Exactly solvable pieces for the mixed-spin (1, 1/2) Heisenberg model on the kagome lattice with centred triangles, J = (1, 1)

Spins 1 (A sites) and 1/2 (B sites) sit on the infinite kagome lattice with centred triangles. Its 2D cell has five sites (A1 to A3, B1, B2), and A2(0,1) is A2 shifted by (0,1) cells. Each cell's twelve bonds form two symmetry classes:
class 1, J₁ = 1: A1–A2, A1–A2(0,1), A1–A3, A1–A3(−1,1), A2–A3, A2–A3(−1,0) (making a connected net)
class 2, J₂ = 1: A1–B1, A1–B2(0,1), A2–B1, A2–B2, A3–B1, A3–B2(1,0) (spokes, making a connected net)
H = Σ J Sᵢ·Sⱼ counts each bond once, with ħ = 1. Bound the ground-state energy per site, e.

Decimal bounds are rounded outwards (lower ones down, upper ones up). Gaps and percentages come from the printed numbers.

Let cₖ be the mean of ⟨S·S⟩ over class k. The classes have 6/5 and 6/5 bonds per site, so e = (6/5)c₁ + (6/5)c₂. An operator inequality on a small piece, averaged over its symmetry copies, constrains c₁ and c₂ in any state. Minimizing e under such constraints gives a lower bound. A piece's sites are numbered as listed, and a sum of spins shares its letter with its quantum number.

Single bonds allow −2 ≤ c₁ ≤ 1 for spins 1 and 1 and −1 ≤ c₂ ≤ 1/2 for spins 1/2 and 1, so e ≥ −18/5, with the optimum c = (−2, −1).

Stars.
(a) On the three-arm star {B1, A1, A2, A3}, K = S₂+S₃+S₄ and T = S₁+K give S₁·K = (1/2)T(T+1) − (1/2)K(K+1) − 3/8, with minimum −2 at (K, T) = (3, 5/2) (next −3/2 at (2, 3/2), then −1 at (1, 1/2)). Its three bonds of class 2 give 3c₂ ≥ −2, which the last optimum's −3 violates.
(b) On the six-arm star {A1, B1, B2(0,1), A2, A3, A2(0,1), A3(−1,1)}, K = S₂+…+S₇ and T = S₁+K give S₁·K = (1/2)T(T+1) − (1/2)K(K+1) − 1, with minimum −6 at (K, T) = (5, 4) (next −5 at (4, 3), then −4 at (3, 2)). Its bonds 1–4, 1–5, 1–6, 1–7 (class 1) and 1–2, 1–3 (class 2) give 4c₁ + 2c₂ ≥ −6, which the last optimum's −10 violates.
By (a) and (b), e = (1/5)(3c₂) + (3/10)(4c₁ + 2c₂) ≥ −2/5 − 9/5 = −11/5, now at c = (−7/6, −2/3).

Simplices.
(c) On the tetrahedron {B1, A1, A2, A3}, T = S₁+S₂+S₃+S₄ gives S₁·S₂ + S₁·S₃ + S₁·S₄ + S₂·S₃ + S₂·S₄ + S₃·S₄ = (1/2)T(T+1) − 27/8, with minimum −3 at T = 1/2 (next −3/2 at 3/2, then 1 at 5/2). Its bonds 2–3, 2–4, 3–4 (class 1) and 1–2, 1–3, 1–4 (class 2) give 3c₁ + 3c₂ ≥ −3, which the last optimum's −11/2 violates.
By (c), e = (2/5)(3c₁ + 3c₂) ≥ −6/5, now at c = (−1/3, −2/3).

Complete multipartite pieces gain nothing, as c = (−1/3, −2/3) still satisfies both inequalities kept for these pieces: 2c₁ + 2c₂ ≥ −9/2, from equal weights on the square {B1, A3, A1, A2} (opposite corners first); and 3c₁ + 2c₂ ≥ −7/2, from equal weights on the braced square {A1, A2, B1, A3}.

Pieces with weighted inner bonds.
(d) On the tetrahedron {B1, A1, A2, A3}, K = S₂+S₃+S₄ and T = S₁+K give 4S₁·K + S₂·S₃ + S₂·S₄ + S₃·S₄ = 2T(T+1) − (3/2)K(K+1) − 9/2, with minimum −6 at (K, T) = (1, 1/2) and (2, 3/2) (next −5 at (3, 5/2), then −3 at (0, 1/2)). Its bonds 2–3, 2–4, 3–4 (class 1) and 1–2, 1–3, 1–4 (class 2), counted with their weights, give 3c₁ + 12c₂ ≥ −6, which the last optimum's −9 violates.
(e) On the 7-site piece {A1, B1, A2, A3, B2(0,1), A2(0,1), A3(−1,1)}, K = S₂+S₃+S₄, L = S₅+S₆+S₇, M = K+L and T = S₁+M give 3S₁·M + 2(S₅·S₆ + S₅·S₇ + S₆·S₇) + 2(S₂·S₃ + S₂·S₄ + S₃·S₄) = (3/2)T(T+1) − (3/2)M(M+1) + L(L+1) + K(K+1) − 25/2, with minimum −14 at (K, L, M, T) = (1/2, 1/2, 1, 0), (1/2, 3/2, 2, 1) and (3/2, 3/2, 3, 2) (next −12 at (1/2, 5/2, 3, 2) and (3/2, 5/2, 4, 3)), up to swapping like groups of sites. Its six class-1 and six class-2 bonds, counted with their weights, give 16c₁ + 14c₂ ≥ −14, which the last optimum's −44/3 violates.
By (d) and (e), e = (2/125)(3c₁ + 12c₂) + (9/125)(16c₁ + 14c₂) ≥ −12/125 − 126/125 = −138/125, now at c = (−14/25, −9/25).

Trial states give upper bounds.
Point the spins in a plane, with A1 at 0°, A2 at 90°, A3 at 240°, B1 at 195°, B2 at 195° in every cell. Then c₁ = (1/3)cos 90° + (1/3)cos 120° + (1/3)cos 150° and c₂ = (1/6)cos 45° + (1/6)cos 105° + (1/6)cos 165°, so e ≤ −0.6499.
Put A3, B1 and B2 down and A1 and A2 up in every cell. Then 4 of 6 and 4 of 6 bonds are antiparallel, so c = (−1/3, −1/6) and e ≤ −3/5 = −0.6.
On each antiparallel bond, with i up and j down, now apply exp(−2iθ SˣᵢSʸⱼ), and write s = sin θ, u = cos θ. These gates commute, and a partner of spin S shortens a site's mean spin by u^(2S). Summing 2S over a site's partners gives m = 6 (A1, A2), 8 (A3) and 4 (B1, B2). With g = uᵐ⁻¹, a gated bond's ⟨S·S⟩ is multiplied by gᵢgⱼ + s(gᵢ + gⱼ), and any other's by u^(2S) for each partner that its ends don't share:
  c₁ = (1/3)u⁶ − (2/3)u¹² − (2/3)su⁵ − (2/3)su⁷
  c₂ = (1/6)u⁴ − (1/3)u⁸ − (1/3)su³ − (1/3)su⁵
At s = 0.21, c ≈ (−0.46209, −0.25398) and e ≤ −0.8592.
Or isolate the bond {A1, A3} and the two-arm star {A2, B1, B2}, repeated in every cell. Rotation-averaged ground states make all other bonds vanish. On {A2, B1, B2}, K = S₂+S₃ and T = S₁+K give S₁·K = (1/2)T(T+1) − (1/2)K(K+1) − 1, with minimum −2 at (K, T) = (1, 0). So e ≤ (−2 − 2)/5 = −4/5 = −0.8.

Each row keeps the pieces above it, except in the last column. Gaps run from the exact fractions above to the −0.8592 of the gated state, relative to its magnitude.
pieces added | inequalities kept for these pieces (the strongest for each left side) | e ≥ | gap | e ≥ from these and single bonds
single bonds | 4 | −3.6000 | 319% | −3.6000
stars | 6 | −2.2000 | 156% | −2.2000
simplices | 3 | −1.2000 | 40% | −1.2000
complete multipartite pieces | 2 | −1.2000 | 40% | −1.8000
pieces with weighted inner bonds | 58 | −1.1040 | 28% | −1.1040
The last column also rests on:
  for complete multipartite pieces, e = (2/5)c₂ + (2/5)(3c₁ + 2c₂) ≥ −2/5 − 7/5 = −9/5
Of the inequalities kept in all rows together, 62 aren't printed above, as no bound in the table needs them.

So −1.1040 ≤ e ≤ −0.8592. The gated state leaves slack 1.5660 in (d) and 3.0508 in (e). Multiplied by 2/125 and 9/125, that is 10% and 90% of the gap of 0.2448. With e ≤ −0.8592, single bonds and the lettered inequalities force −1.313 ≤ c₁ ≤ −0.288; c₂ ≥ −0.428.

Varying J₂ alone also uses:
  10c₁ ≥ −8, from weights 2 (1–2, 1–3, 1–4, 1–5) and 1 (2–3, 4–5) on the bow tie {A1, A2, A3, A2(0,1), A3(−1,1)}
The bound is then a broken line:
J₂ | optimal c | e ≥
0 to 7/8 | (−4/5, −3/35) | −24/25 − (18/175)J₂
7/8 to 2 | (−14/25, −9/25) | −84/125 − (54/125)J₂